Casimir bounds for a Heisenberg magnet in a field on an infinite decorated chain of three sites per cell

Site i has spin sᵢ and spin vector Sᵢ (ħ = 1). H is the sum of h over all shifts of the site numbers by multiples of 3. Enclose the ground-state energy per cell, e₀, for
  h = S₁·S₂ + 4S₁·S₃ + S₁·S₅ + 2S₂·S₅ + 4S₃·S₄ + 4S₃·S₆ − 6(S₁ᶻ + S₂ᶻ + S₃ᶻ), with all spins 1/2

Bounds are rounded outwards (lower ones down, upper ones up). Percentages come from the rounded numbers as printed.

Giving each term its own lowest eigenvalue, e₀ ≥ −21. Larger blocks can do better, and the addition of angular momenta solves some of them. Translates of a term count as the same term.

If the spins of two groups of sites add up to p ≥ q, the scalar product of their spin vectors is at least −q(p + 1). Two groups of sites whose spins add up to p and q have, at total spin S, a scalar product of at least [S(S+1) − p(p+1) − q(q+1)]/2. When a block's field μ equals one of its allowed values of S, S(S+1)/2 − μS is least there. Allowing single bonds to take shares of the field, write h as the sum of the left sides in
  4S₄·S₃ ≥ −4·(1/2)·(3/2) = −3
  S₁·S₂ − (S₁ + S₂)ᶻ ≥ (2 − 2·(3/4))/2 − 1 = −3/4
  4[S₁·S₃ − (S₁ + S₃)ᶻ] ≥ 4[(2 − 2·(3/4))/2 − 1] = −3
  S₁·S₅ − (S₁ + S₅)ᶻ ≥ −3/4
  2[S₅·S₂ − (S₂ + S₅)ᶻ] ≥ 2[(2 − 2·(3/4))/2 − 1] = −3/2
  3S₆·S₃ ≥ −3·(1/2)·(3/2) = −9/4
  S₆·S₃ − (S₃ + S₆)ᶻ ≥ −3/4
The shared terms add up: −1 − 4 − 1 = −6 for S₁ᶻ; −1 − 1 − 2·2 = −6 for S₂ᶻ; −4 − 1·2 = −6 for S₃ᶻ; 3 + 1 = 4 for S₃·S₆. So e₀ ≥ −12.

Allowing stars (a site with some of its neighbours), write h as the sum of the left sides in
  (29/13)[S₄·S₃ − (S₃ + S₄)ᶻ] ≥ (29/13)[(2 − 2·(3/4))/2 − 1] = −87/52
  (7/13)[S₁·S₂ − (S₁ + S₂)ᶻ] ≥ (7/13)[(2 − 2·(3/4))/2 − 1] = −21/52
  (29/13)[S₁·S₃ − (S₁ + S₃)ᶻ] ≥ −87/52
  (7/13)[S₁·S₅ − (S₁ + S₅)ᶻ] ≥ −21/52
  2[S₅·S₂ − (S₂ + S₅)ᶻ] ≥ −3/2
  (10/13)[S₆·S₃ − (S₃ + S₆)ᶻ] ≥ (10/13)[(2 − 2·(3/4))/2 − 1] = −15/26
  (4/13)[S₁·(S₂ + S₅) − (3/2)(S₁ + S₂ + S₅)ᶻ] ≥ (4/13)[(15/4 − 3/4 − 2)/2 − 9/4] = −7/13
  (2/13)S₄·(S₃ + S₅ + S₆ + S₈) ≥ −(2/13)·(1/2)·3 = −3/13
  (21/13)S₆·(S₃ + S₄ + S₇ + S₉) ≥ −(21/13)·(1/2)·3 = −63/26
Here 29/13 + 2/13 + 21/13 = 4 for S₃·S₄, S₁·S₃; −29/13 − 7/13 − 29/13 − 7/13 − (4/13)·(3/2) = −6 for S₁ᶻ; −29/13 − 29/13 − (10/13)·2 = −6 for S₃ᶻ; 7/13 + 4/13 + 2/13 = 1 for S₁·S₂, S₁·S₅; −7/13 − 7/13 − 2·2 − (4/13)·3 = −6 for S₂ᶻ; 10/13 + (21/13)·2 = 4 for S₃·S₆. So e₀ ≥ −245/26 ≥ −9.4231.

Over all pairs of a group with total spin S, Σ Sᵢ·Sⱼ = [S(S+1) − Σ sᵢ(sᵢ+1)]/2. Allowing fully connected groups, write h as the sum of the left sides in
  (1/3)[S₅·(S₂ + S₈) − (3/2)(S₂ + S₅ + S₈)ᶻ] ≥ (1/3)[(15/4 − 3/4 − 2)/2 − 9/4] = −7/12
  (1/3)[S₅·(S₁ + S₂ + S₄ + S₈) − (5/2)(S₁ + S₂ + S₄ + S₅ + S₈)ᶻ] ≥ (1/3)[(35/4 − 3/4 − 6)/2 − 25/4] = −7/4
  (2/27)S₆·(S₃ + S₉) ≥ −(2/27)·(1/2)·2 = −2/27
  (4/27)[S₃·(S₁ + S₄) − (3/2)(S₁ + S₃ + S₄)ᶻ] ≥ (4/27)[(15/4 − 3/4 − 2)/2 − 9/4] = −7/27
  (2/3)[S₁·S₂ + S₁·S₅ + S₂·S₅ − (3/2)(S₁ + S₂ + S₅)ᶻ] ≥ (2/3)[(15/4 − 3·(3/4))/2 − 9/4] = −1
  (52/27)[S₃·S₄ + S₃·S₆ + S₄·S₆] ≥ (52/27)(3/4 − 3·(3/4))/2 = −13/9
  (52/27)[S₃·S₄ + S₃·S₆ + S₄·S₆ − (3/2)(S₃ + S₄ + S₆)ᶻ] ≥ (52/27)[(15/4 − 3·(3/4))/2 − 9/4] = −26/9
Here (1/3)·2 + (1/3)·2 + 2/3 = 2 for S₂·S₅; −(1/3)·(9/2) − (1/3)·(15/2) − (2/3)·3 = −6 for S₂ᶻ; 1/3 + 2/3 = 1 for S₁·S₅, S₁·S₂; −(1/3)·5 − (4/27)·3 − (2/3)·(3/2) − (52/27)·(3/2) = −6 for S₁ᶻ; (2/27)·2 + 52/27 + 52/27 = 4 for S₃·S₆; 4/27 + 52/27 + 52/27 = 4 for S₁·S₃, S₃·S₄; −(4/27)·(3/2) − (52/27)·3 = −6 for S₃ᶻ. So e₀ ≥ −8. Allowing bipartite blocks (two groups with every bond between them) gains nothing.

For an upper bound, take the state, repeated every six sites, with
  S₉ and S₆ + S₇ + S₁₀ (spin 3/2) coupled to spin 1 up, with scalar product −5/4 and ⟨S₆ᶻ⟩ = ⟨S₇ᶻ⟩ = ⟨S₁₀ᶻ⟩ = 5/12, ⟨S₉ᶻ⟩ = −1/4
  S₂ᶻ = S₅ᶻ = 1/2
In a group of sites at its largest spin p, Sᵢ acts as sᵢ/p times the group's spin, and an inner bond gives sᵢsⱼ. The moments follow from a rule: if spins p and q are coupled to total spin S with Sᶻ = S, the first has the mean z component [S(S+1) + p(p+1) − q(q+1)]/(2S + 2). A bond between separate factors of the state gives ⟨Sᵢᶻ⟩⟨Sⱼᶻ⟩. Two cells give e₀ ≤ [(5/12)·(1/2) + 4·(−5/12) + (5/12)·(1/2) + 2·(1/2)·(1/2) + 4·(−5/12) + 4·(−1/4)·(5/12) + (5/12)·(1/2) + 4·(5/12)·(5/12) + (5/12)·(1/2) + 2·(1/2)·(1/2) + 4·(1/4) + 4·(−5/12) − 6·2]/2 = −125/18 ≤ −6.9444.

Hence −8 ≤ e₀ ≤ −6.9444, a gap of 15% of the trial energy's depth below the spectrum's mean (at 0). A ring of 12 sites gives −7.178 (uncertified).